Two-sided Dirac bounds for an inner electron in a screened U atom

In the continuum in three dimensions (ħ = c = 1, unit mass), the radial Dirac equations are G′ + κG/r = (1 + E − V)F and F′ − κF/r = (1 − E + V)G, with V = −0.672/(r(1 + 0.022r)²). This is a rounded one-electron model for Z = 92, with mc² taken as 511 keV. The less singular solution is taken at r = 0. Bound the lowest level above −1 for κ = −1 (1s1/2), κ = −2 (2p3/2) and κ = 1 (2p1/2). Errors are relative to the binding energy 1 − E.

Bounds are rounded outwards (lower ones down, upper ones up). Errors come from the printed numbers.

Eliminating F shows that Q = ∫[(G′ + κG/r)²/(1 + E − V) + (1 − E + V)G²] dr vanishes on an eigenfunction. Its denominator is positive for E > −1, as V ≤ 0. Completing the square with any guess y(r) for −F/G gives Q ≥ ∫(1 + y²)(L − E)G² dr, where L = V + (1 − y² + y′ − 2κy/r)/(1 + y²). So E ≥ inf L. Since Q falls as E rises, any G with Q < 0 at a trial energy under 1 puts a level below it (Talman's minimax). Averages are taken in G². From a simple start, and with coefficients from convex optimization, each step adds the term that does best and can be rounded and proved in interval arithmetic, with near ties going to the shorter formula. A few of the others, picked by rank, are compared with it, using unrounded and uncertified optima. The tables give L at a few radii, the lower bound's error, and the time to round and prove it. Errors are measured from the middle of a validated node count's interval.

Take κ = −1 (1s1/2). As V ≥ −0.672/r, E ≥ √(1 − 0.672²) ≥ 0.740 (12%).
1. With y = 0.387, L = V + (0.850231 + 0.774/r)/1.149769 ≥ 0.739, tightest at r = ∞.
2. Adding 1/(5 + r) removes 91% of the error. That gain would be 98% as large with e^(−0.2r) and 21% with r/√(0.04 + r²). With y = 0.364 + 0.13/(5 + r), y′ + 2y/r = 0.728/r + 0.13(10 + r)/(r(5 + r)²) and L ≥ 0.7659, tightest at r ≈ 0.97 and ∞.
3. Adding r e^(−0.2r) removes 96% of the error. That gain would be 96% as large with r/(25 + r²) and 33% with r/(0.5 + r). With y = 0.3619 + 0.121/(5 + r) + 0.00394r e^(−0.2r), y′ + 2y/r = 0.7238/r + 0.121(10 + r)/(r(5 + r)²) + 0.000788(15 − r)e^(−0.2r) and L ≥ 0.76835, tightest at r ≈ 0.23 and 2.1.
4. Adding r/√(4 + r²) removes 37% of the error. That gain would be 80% as large with e^(−0.2r) and 5.0% with e^(−2r). With y = 0.3636 + 0.1126/(5 + r) + 0.0046r e^(−0.2r) − 0.00185r/√(4 + r²), y′ + 2y/r = 0.7272/r + 0.1126(10 + r)/(r(5 + r)²) + 0.00092(15 − r)e^(−0.2r) − 0.0037(6 + r²)/(4 + r²)^(3/2) and L ≥ 0.768383, tightest at r ≈ 0.63 and 2.7.
A node count gives 0.76843966 < E < 0.76843967.
step | L(0.2) | L(0.73) | L(1.6) | L(3) | L(6) | error | time
1 | 0.775 | 0.770 | 0.768 | 0.767 | 0.764 | 13% | 10 ms
2 | 0.7811 | 0.7663 | 0.7669 | 0.7699 | 0.7739 | 1.1% | 60 ms
3 | 0.768358 | 0.768397 | 0.768364 | 0.768431 | 0.76982 | 0.039% | 0.1 s
4 | 0.768510 | 0.768386 | 0.768419 | 0.768390 | 0.76947 | 0.024% | 0.3 s
G = r e^(−0.84r) has ⟨V⟩ ≈ −0.536542 and ⟨0.84²/(1.7777 − V)⟩ ≈ 0.314185, whose sum is below −0.2223, so E ≤ 0.7777 (4.0%). G = r^0.74 e^(−0.669r) has ⟨V⟩ ≈ −0.5796383794 and ⟨(0.26/r + 0.669)²/(1.76844 − V)⟩ ≈ 0.3480783498, whose sum is below −0.23156, so E ≤ 0.76844 (0.00014%). The Schrödinger equation gives about 0.8018, rest mass included, which these bounds exclude even without the node count.

Take κ = −2 (2p3/2). As V ≥ −0.672/r, E ≥ √(1 − (0.672/2)²) ≥ 0.9418 (70%).
1. With y = 0.174, L = V + (0.969724 + 0.696/r)/1.030276 ≥ 0.9412, tightest at r = ∞.
2. Adding 1/(20 + r) removes 98% of the error. That gain would be 99% as large with e^(−0.05r). With y = 0.1327 + 0.9/(20 + r), y′ + 4y/r = 0.5308/r + 0.9(80 + 3r)/(r(20 + r)²) and L ≥ 0.96534, tightest at r ≈ 5.9.
3. Adding e^(−0.1r) removes 97% of the error. That gain would be 99% as large with r e^(−0.05r). With y = 0.125 + 1.377/(20 + r) − 0.02051e^(−0.1r), y′ + 4y/r = 0.5/r + 1.377(80 + 3r)/(r(20 + r)²) + 0.002051(r − 40)e^(−0.1r)/r and L ≥ 0.965755, tightest at r ≈ 3.6 and 11.
A node count gives 0.96576693 < E < 0.96576694.
step | L(2) | L(4) | L(6.9) | L(11) | L(20) | error | time
1 | 0.9707 | 0.9682 | 0.9657 | 0.9630 | 0.9588 | 72% | 10 ms
2 | 0.96846 | 0.96566 | 0.96538 | 0.96582 | 0.96652 | 1.2% | 90 ms
3 | 0.965816 | 0.965757 | 0.965764 | 0.965757 | 0.965904 | 0.035% | 0.2 s
G = r² e^(−0.34r) has ⟨V⟩ ≈ −0.0903928 and ⟨0.34²/(1.96588 − V)⟩ ≈ 0.0562684, whose sum is below −0.03412, so E ≤ 0.96588 (0.33%). G = r^1.84 e^(−0.314r) has ⟨V⟩ ≈ −0.090881559 and ⟨(0.16/r + 0.314)²/(1.9657711 − V)⟩ ≈ 0.056652575, whose sum is below −0.0342289, so E ≤ 0.9657711 (0.012%).

Take κ = 1 (2p1/2).
1. With y = 0.02 − 0.93e^(−0.5r), y′ − 2y/r = −0.04/r + 0.465(4 + r)e^(−0.5r)/r and L ≥ 0.9428, tightest at r ≈ 1.4 and 6.1.
2. Adding r e^(−r) removes 59% of the error. That gain would be 97% as large with r/(1 + r). With y = 0.04 − 1.85e^(−0.5r) + 0.92r e^(−r), y′ − 2y/r = −0.08/r + 0.925(4 + r)e^(−0.5r)/r − 0.92(1 + r)e^(−r) and L ≥ 0.9516, tightest at r ≈ 2.3 and 8.4.
3. Adding r/√(4 + r²) removes 38% of the error. That gain would be 97% as large with r/(0.04 + r²). With y = −0.4 − 1.3e^(−0.5r) + 0.7r e^(−r) + 0.4265r/√(4 + r²), y′ − 2y/r = 0.8/r + 0.65(4 + r)e^(−0.5r)/r − 0.7(1 + r)e^(−r) − 0.853(2 + r²)/(4 + r²)^(3/2) and L ≥ 0.9539, tightest at r ≈ 3.0 and 7.1.
A node count gives 0.957683 < E < 0.957684.
step | L(1) | L(3) | L(5.6) | L(9.3) | L(20) | error | time
1 | 0.9570 | 0.9559 | 0.9435 | 0.9520 | 0.9810 | 35% | 70 ms
2 | 0.9634 | 0.9553 | 0.9587 | 0.9523 | 0.9767 | 14% | 0.1 s
3 | 0.9583 | 0.9539 | 0.9550 | 0.9567 | 0.9804 | 8.9% | 0.2 s
G = r² e^(−0.41r) has ⟨V⟩ ≈ −0.113104 and ⟨(3/r − 0.41)²/(1.9598 − V)⟩ ≈ 0.072825, whose sum is below −0.0402, so E ≤ 0.9598 (5.0%). G = r^1.4 e^(−0.302r) has ⟨V⟩ ≈ −0.1203928 and ⟨(2.4/r − 0.302)²/(1.95785 − V)⟩ ≈ 0.0782413, whose sum is below −0.04215, so E ≤ 0.95785 (0.39%).

Without the node counts, the best bounds above put E(−2) − E(−1) between 100.827 and 100.866 keV, and E(1) − E(−2) between −6.1 and −4.0 keV, which fixes the sign of this spin–orbit splitting.